Order of two Bloch levels at S in an orthorhombic lattice with space group P222₁

A particle in the infinite continuum has H = −∇² + V, with

V = 0.4 C₁ + 0.5 C₂ + 0.3 C₃ − 0.4 C₄
C₁ = cos x
C₂ = sin x cos z
C₃ = cos y
C₄ = sin y sin z

The coordinates are the phases bᵢ·r of the cell's reciprocal basis, so ∇² = ∂x² + 1.5∂y² + 0.5∂z², with energies in units of ħ²b₁²/2m. Reciprocal vectors G = (h, j, l) have integer entries, and |G|² = h² + 1.5j² + 0.5l².

At Bloch vector k = (1/2, 1/2, 0), sector A is even under (x, y, z) → (−x, y, −z + π), and odd under (−x, −y, z + π). Sector B is even under (−x, −y, z + π), and odd under (−x, y, −z + π). Bound their lowest levels, E_A and E_B, and Δ = E_B − E_A.

Bounds are rounded outwards (lower ones down, upper ones up), and each term in a sum's upper bound is rounded up. Percentages, and bounds on Δ for this V, come from the printed numbers.

Term by term V ≥ −(0.4×1 + 0.5×1 + 0.3×1 + 0.4×1) = −1.6, and subdividing the cell proves V ≥ v = −0.951.

Sector A has symmetrized waves of kinetic energy 0.625, 1.125, 1.125, …, of which seven are needed.

function | kinetic energy t | mean square
f₁ = cos(x/2) sin(y/2) | 0.625 | 1/4
f₂ = sin(x/2) sin(y/2) cos z | 1.125 | 1/8
f₃ = cos(x/2) cos(y/2) sin z | 1.125 | 1/8
f₄ = cos(3x/2) sin(y/2) | 2.625 | 1/4
f₅ = sin(3x/2) sin(y/2) cos z | 3.125 | 1/8
f₆ = cos(x/2) sin(3y/2) | 3.625 | 1/4
f₇ = cos(x/2) cos(3y/2) sin z | 4.125 | 1/8

C₁f₁ = (1/2) f₁ + (1/2) f₄
C₂f₁ = (1/2) f₂ + (1/2) f₅
C₃f₁ = −(1/2) f₁ + (1/2) f₆
C₄f₁ = (1/2) f₃ − (1/2) f₇
Vf₁ = 0.05 f₁ + 0.25 f₂ − 0.2 f₃ + 0.2 f₄ + 0.25 f₅ + 0.15 f₆ + 0.2 f₇

So f₁ has energy θ = 0.625 + 0.05 = 0.675, and squared couplings (after normalization) w₂ = 0.25²/2 = 0.03125, w₃ = 0.2²/2 = 0.02, w₄ = 0.2² = 0.04, w₅ = 0.25²/2 = 0.03125, w₆ = 0.15² = 0.0225 and w₇ = 0.2²/2 = 0.02. W = V − v is nonnegative with mean 1.001 in f₁, so Cauchy–Schwarz gives W ≥ |Wf₁⟩⟨Wf₁|/⟨f₁, Wf₁⟩ (Aronszajn). This rank-one term lifts the lowest level of −∇² + v from −0.326 to at least E, for any E between that and the next level, 0.174, at which Σ w/(t + v − E) ≤ 1.001²/(E + 0.326) − 1.001. At E = 0.12 the left side is 0.05125/0.054 + 0.04/1.554 + 0.03125/2.054 + 0.0225/2.554 + 0.02/3.054 ≤ 0.950 + 0.026 + 0.016 + 0.009 + 0.007 = 1.008 and the right is at least 1.245, so E_A ≥ 0.12. V averages −0.35 in f₂, so f₁ + u f₂ has energy (0.675 + 0.25 u + 0.3875 u²)/(1 + 0.5 u²), and u = −1.1 gives E_A ≤ 0.55.

Sector B starts at t = 0.625, 1.125, 1.125, …, of which seven are needed.

function | t | mean square
g₁ = sin(x/2) sin(y/2) | 0.625 | 1/4
g₂ = sin(x/2) cos(y/2) sin z | 1.125 | 1/8
g₃ = cos(x/2) sin(y/2) cos z | 1.125 | 1/8
g₄ = sin(3x/2) sin(y/2) | 2.625 | 1/4
g₅ = cos(3x/2) sin(y/2) cos z | 3.125 | 1/8
g₆ = sin(x/2) sin(3y/2) | 3.625 | 1/4
g₇ = sin(x/2) cos(3y/2) sin z | 4.125 | 1/8

C₁g₁ = −(1/2) g₁ + (1/2) g₄
C₂g₁ = (1/2) g₃ − (1/2) g₅
C₃g₁ = −(1/2) g₁ + (1/2) g₆
C₄g₁ = (1/2) g₂ − (1/2) g₇
Vg₁ = −0.35 g₁ − 0.2 g₂ + 0.25 g₃ + 0.2 g₄ − 0.25 g₅ + 0.15 g₆ + 0.2 g₇

Here θ = 0.625 − 0.35 = 0.275, and w₂ = 0.2²/2 = 0.02, w₃ = 0.25²/2 = 0.03125, w₄ = 0.2² = 0.04, w₅ = 0.25²/2 = 0.03125, w₆ = 0.15² = 0.0225 and w₇ = 0.2²/2 = 0.02. Now W has mean 0.601, and E = 0.03 lies between −0.326 and 0.174. The sum is 0.05125/0.144 + 0.04/1.644 + 0.03125/2.144 + 0.0225/2.644 + 0.02/3.144 ≤ 0.356 + 0.025 + 0.015 + 0.009 + 0.007 = 0.412, against 0.601²/0.356 − 0.601 ≥ 0.413, so E_B ≥ 0.03. V averages 0.05 in g₃, so g₁ + u g₃ has energy (0.275 + 0.25 u + 0.5875 u²)/(1 + 0.5 u²), and u = −0.27 gives E_B ≤ 0.25.

So far −0.52 ≤ Δ ≤ 0.13, which leaves the order open. Now let P project on a sector's n functions of least kinetic energy, listed above or not. Ritz's upper bound ignores the rest. Schur's lower bound keeps the couplings to them, but lowers V to −0.951 among them. Aronszajn's lowers W = V + 0.951 ≥ 0 to WP(PWP)⁻¹PW, and also bounds the second level, which Temple's inequality needs.

sector | n | Ritz (upper) | Schur | Aronszajn | Temple | (upper − best lower)/splitting | time
A | 1 | 0.68 | 0.07 | 0.12 | no bound | 189% | 4 ms
A | 3 | 0.528 | 0.446 | 0.455 | 0.096 | 25% | 4 ms
A | 8 | 0.488 | 0.470 | 0.471 | 0.355 | 5.7% | 5 ms
A | 18 | 0.47490 | 0.47443 | 0.47445 | 0.46811 | 0.15% | 5 ms
A | 41 | 0.4745029 | 0.4744976 | 0.4744976 | 0.4743544 | 0.0018% | 7 ms
B | 1 | 0.28 | −0.03 | 0.03 | no bound | 84% | 4 ms
B | 3 | 0.219 | 0.163 | 0.168 | 0.070 | 17% | 6 ms
B | 8 | 0.191 | 0.175 | 0.175 | 0.137 | 5.4% | 4 ms
B | 18 | 0.17858 | 0.17822 | 0.17824 | 0.17621 | 0.11% | 5 ms
B | 41 | 0.1782790 | 0.1782758 | 0.1782758 | 0.1782398 | 0.0011% | 8 ms

Hence −0.2962271 ≤ Δ ≤ −0.2962186, and B is lower. Among all the levels at this k (uncertified), E_A is band 3 and E_B is band 1.

First-order perturbation theory gives Δ = −0.4. Second order gives 0.675 − 0.05125/0.5 − 0.04/2 − 0.03125/2.5 − 0.0225/3 − 0.02/3.5 ≈ 0.527 for A, which is provably too high, by about 18% of |Δ|. For B it gives 0.275 − 0.05125/0.5 − 0.04/2 − 0.03125/2.5 − 0.0225/3 − 0.02/3.5 ≈ 0.127, which is provably too low, by about 17% of |Δ|.

With λV in place of V, second order predicts Δ ≈ −0.4 λ.

λ | predicted | certified Δ
−1 | 0.400 | [0.315, 0.316]
0.25 | −0.100 | [−0.0983, −0.0982]
0.5 | −0.200 | [−0.186, −0.185]
1 | −0.400 | [−0.297, −0.296]
2 | −0.800 | [−0.346, −0.345]
4 | −1.60 | [−0.336, −0.335]